The best order of 7 unequal parallel dipoles in a linear harmonic trap

7 classical particles move on the x axis: 2 of kind A (moment q = 1, trap energy 0.5x²), 4 of kind B (moment q = 2, trap energy x²) and 1 of kind C (moment q = 9, trap energy 4.5x²). A pair at distance r adds qq′/r³. Find the order in the ground state, and enclose its energy E₀.

Bounds, including the cost of other orders, are rounded outwards (lower ones down, upper ones up), and the closest rival's energy down and its slack up. Percentages come from the printed bounds.

Clusters first. Write each trap energy as kx²/2. The k total 19, so Lagrange's identity bounds the trap energy below by Σ_pairs kk′r²/38, and each pair can be minimized alone.
pair | number | energy | best r | minimum
AA | 1 | (1/38)r² + 1/r³ | 2.245 | 0.2210
AB | 8 | (1/19)r² + 2/r³ | 2.245 | 0.4420
AC | 2 | (9/38)r² + 9/r³ | 2.245 | 1.9891
BB | 6 | (2/19)r² + 4/r³ | 2.245 | 0.8840
BC | 4 | (9/19)r² + 18/r³ | 2.245 | 3.9782
So E₀ ≥ 28.95. The sum of a triple's three such pair energies has the minimum (certified as below) ABA 1.357 (×4), ACA 4.500 (×1), ABB 2.230 (×12), ACB 6.993 (×8), BBB 3.502 (×4), BCB 9.975 (×6). Each pair lies in 5 triples, and dividing the total by 5 gives E₀ ≥ 33.29. The 35 clusters of 4, divided by 10, give 39.38. The 21 clusters of 5, divided by 10, give 44.36.

In a fixed order each pair energy is convex in x′ − x, so it lies above its tangent at trial positions, a constant force 3qq′/r⁴. The particles then decouple. With G the net force on one from the others, minimizing kx²/2 − Gx gives E ≥ E_trial − Σ (kx − G)²/(2k) for that whole order. Take ABBCBBA at −3.78, −2.63, −1.51, 0, 1.51, 2.63, 3.78. For each later particle, a row gives the distance, the pair energy and the force on that particle.
A₁ | 1.15, 1.315, 3.431 | 2.27, 0.171, 0.226 | 3.78, 0.1666, 0.132 | 5.29, 0.0135, 0.008 | 6.41, 0.0076, 0.004 | 7.56, 0.0023, 0.001
B₂ | 1.12, 2.8471, 7.626 | 2.63, 0.9895, 1.129 | 4.14, 0.0564, 0.041 | 5.26, 0.0275, 0.016 | 6.41, 0.0076, 0.004
B₃ | 1.51, 5.2281, 10.387 | 3.02, 0.1452, 0.144 | 4.14, 0.0564, 0.041 | 5.29, 0.0135, 0.008
C₄ | 1.51, 5.2281, 10.387 | 2.63, 0.9895, 1.129 | 3.78, 0.1666, 0.132
B₅ | 1.12, 2.8471, 7.626 | 2.27, 0.171, 0.226
B₆ | 1.15, 1.315, 3.431
particle | G | kx | slack
A₁ | −3.802 | −3.78 | 0.00024
B₂ | −5.385 | −5.26 | 0.0039
B₃ | −2.728 | −3.02 | 0.021
C₄ | 0 | 0 | 0
B₅ | 2.728 | 3.02 | 0.021
B₆ | 5.385 | 5.26 | 0.0039
A₇ | 3.802 | 3.78 | 0.00024
The rows' pair energies sum to 1.676 + 3.9281 + 5.4432 + 6.3842 + 3.0181 + 1.315, and the trap adds 32.6824. The minimum for ABBCBBA is therefore in [54.396, 54.448].

trial for ABBCBBA | lower | upper | gap/E₀
equal spacing 1.3 from −3.9, matched to the equilibrium | −23 | 57 | 147%
equilibrium rounded to 0.1 | 53.1 | 54.5 | 2.6%
equilibrium rounded to 0.01 | 54.396 | 54.448 | 0.096%
equilibrium rounded to 0.001 | 54.44534 | 54.44551 | 0.00031%
Measured from the final upper bound, the cluster bounds leave 47%, 39%, 28% and 19%.

The closest rival, AABCBBB, taken at −3.87, −2.9, −1.88, −0.33, 1.14, 2.21, 3.4, has the unbalanced forces −0.089, 0.092, 0.128, −0.024, −0.154, 0.104, −0.056, so it can't go below its energy less its slack, 55.673 − 0.022 = 55.651. Certifying all 54 orders (up to reflection) at their equilibria, in interval arithmetic, took 0.06 s. The table has the lowest 14 and the highest two.
rank | order | spacings | E, at least
1 | ABBCBBA | 1.15, 1.13, 1.51, 1.51, 1.13, 1.15 | 54.44550
2 | AABCBBB | 0.98, 1.02, 1.55, 1.47, 1.07, 1.19 | 55.67
3 | ABBCBAB | 1.15, 1.12, 1.50, 1.49, 0.95, 1.01 | 55.78
4 | AABBCBB | 0.96, 0.99, 1.06, 1.46, 1.56, 1.22 | 55.85
5 | ABBCABB | 1.15, 1.12, 1.50, 1.30, 0.93, 1.19 | 56.11
6 | ABBBCBA | 1.13, 1.09, 1.03, 1.44, 1.63, 1.18 | 56.17
7 | ABACBBB | 1.15, 0.97, 1.34, 1.47, 1.07, 1.19 | 56.20
8 | ABABCBB | 1.13, 0.93, 0.90, 1.45, 1.56, 1.22 | 56.78
9 | ABBACBB | 1.13, 1.09, 0.89, 1.26, 1.56, 1.22 | 56.86
10 | BABCBAB | 1.01, 0.95, 1.49, 1.49, 0.95, 1.01 | 57.13
11 | ABBBCAB | 1.13, 1.09, 1.03, 1.44, 1.41, 1.06 | 57.15
12 | BABCABB | 1.01, 0.95, 1.49, 1.29, 0.93, 1.19 | 57.45
13 | BAACBBB | 1.01, 0.81, 1.32, 1.46, 1.07, 1.19 | 57.62
14 | ABCBBAB | 1.18, 1.63, 1.43, 1.02, 0.93, 1.00 | 57.64
53 | BBBBAAC | 1.15, 1.01, 0.96, 0.80, 0.69, 1.19 | 71.51
54 | BBBAABC | 1.14, 1.01, 0.81, 0.68, 0.80, 1.38 | 72.09
The first equilibrium's energy is at most 54.44551. So 54.44550 ≤ E₀ ≤ 54.44551, and the ground state is ABBCBBA. Any inequivalent order costs at least 1.2 more, about 2.2% of E₀.